The vorticity at which a superconducting disc nucleates in a non-uniform field

The linearized Ginzburg–Landau operator H = (−i∇ − A)² acts on the continuum disc r < 1, with ∂ψ/∂r = −2ψ at r = 1. The field is B = 8 − 16r², plus a line of 0.5 flux quanta at the centre, where ψ vanishes, so A_φ = 0.5/r + 4r − 4r³. Which angular factor e^(imφ) has the lowest level E, and what is E?

Bounds are rounded outwards (lower ones down, upper ones up). Gaps come from the printed numbers.

The enclosed flux is Φ = 0.5 + 4r² − 4r⁴ quanta, and sector m has the potential (m − Φ)²/r². Since 0.5 ≤ Φ ≤ 1.5, any m < 0 or m > 2 has a higher potential everywhere than the nearer of those two, and can't be lowest. Put x = r² and write the radial function as r^|m − 0.5| f(x). For f > 0 obeying the boundary conditions, a sector's lowest level lies within the range of Hf/f (Barta). When its numerator and denominator are expanded in x^j(1 − x)^(n − j), with n the larger degree, Hf/f is a weighted mean of the ratios of their coefficients. Numerical solutions suggest separating the sectors at 5.8.

m = 1: Hf = −4x f″ − 6f′ − (4 − 20x + 32x² − 16x³)f, with f′(1) = −(5/4)f(1).
  f = 10 − 7x + x², f′ = −7 + 2x,
  Hf/f = (2 + 208x − 464x² + 404x³ − 144x⁴ + 16x⁵)/(10 − 7x + x²).
The ratios are 2/10 ≈ 0.20, 218/43 ≈ 5.07, 388/73 ≈ 5.32, 280/61 ≈ 4.59, 114/25 ≈ 4.56, 22/4 ≈ 5.50, all below 5.8.

m = 0: Hf = −4x f″ − 6f′ + (4 + 12x − 32x² + 16x³)f, with f′(1) = −(5/4)f(1).
  f = 9 − 5x, f′ = −5,
  Hf/f = (66 + 88x − 348x² + 304x³ − 80x⁴)/(9 − 5x).
The ratios are 66/9 ≈ 7.33, 352/31 ≈ 11.35, 312/39 ≈ 8.00, 136/21 ≈ 6.48, 30/4 ≈ 7.50, all above 5.8.

m = 2: Hf = −4x f″ − 10f′ − (12 − 28x + 32x² − 16x³)f, with f′(1) = −(7/4)f(1).
  f = 22 − 40x + 40x² − 27x³ + 11x⁴ − 2x⁵, f′ = −40 + 80x − 81x² + 44x³ − 10x⁴,
  Hf/f = (136 − 24x − 846x² + 2108x³ − 2548x⁴ + 1836x⁵ − 840x⁶ + 240x⁷ − 32x⁸)/(22 − 40x + 40x² − 27x³ + 11x⁴ − 2x⁵).
The ratios are 136/22 ≈ 6.18, 1064/136 ≈ 7.82, 2794/376 ≈ 7.43, 4144/605 ≈ 6.85, 3982/616 ≈ 6.46, 2580/404 ≈ 6.39, 1074/166 ≈ 6.47, 260/39 ≈ 6.67, 30/4 ≈ 7.50, all above 5.8.

So the ground state has m = 1. Polynomials fitted to flatten Hf/f about the numerical energies, checked exactly, for it and for m = 2, which lies about 2.79 higher:
degree | E ≥ | E ≤ | m = 2 level ≥ | ≤ | E's gap/splitting | seconds
3 | 2.8 | 4.8 | 4.4 | 8.2 | 0.72 | 0.01
4 | 3.82 | 4.28 | 6.3 | 7.4 | 0.16 | 0.02
6 | 4.072 | 4.091 | 6.853 | 6.893 | 0.0068 | 0.02
8 | 4.08122 | 4.08170 | 6.8728 | 6.8739 | 1.7e-4 | 0.03
11 | 4.0814599 | 4.0814612 | 6.8733569 | 6.8733595 | 4.7e-7 | 0.05

The candidate sectors' lowest levels are about 8.306 (m = 0), 4.081 (m = 1) and 6.873 (m = 2).

The lowest sector as B is scaled, with the flux line fixed:
factor | m | lower | upper
0.3 | 1 | 4.2190 | 4.2191
0.55 | 1 | 4.0001 | 4.0002
0.85 | 1 | 3.9865 | 3.9866
1 | 1 | 4.0814 | 4.0815
1.1 | 1 | 4.1822 | 4.1823
So E is lower at factor 0.55 than at 0.3, although the field is stronger.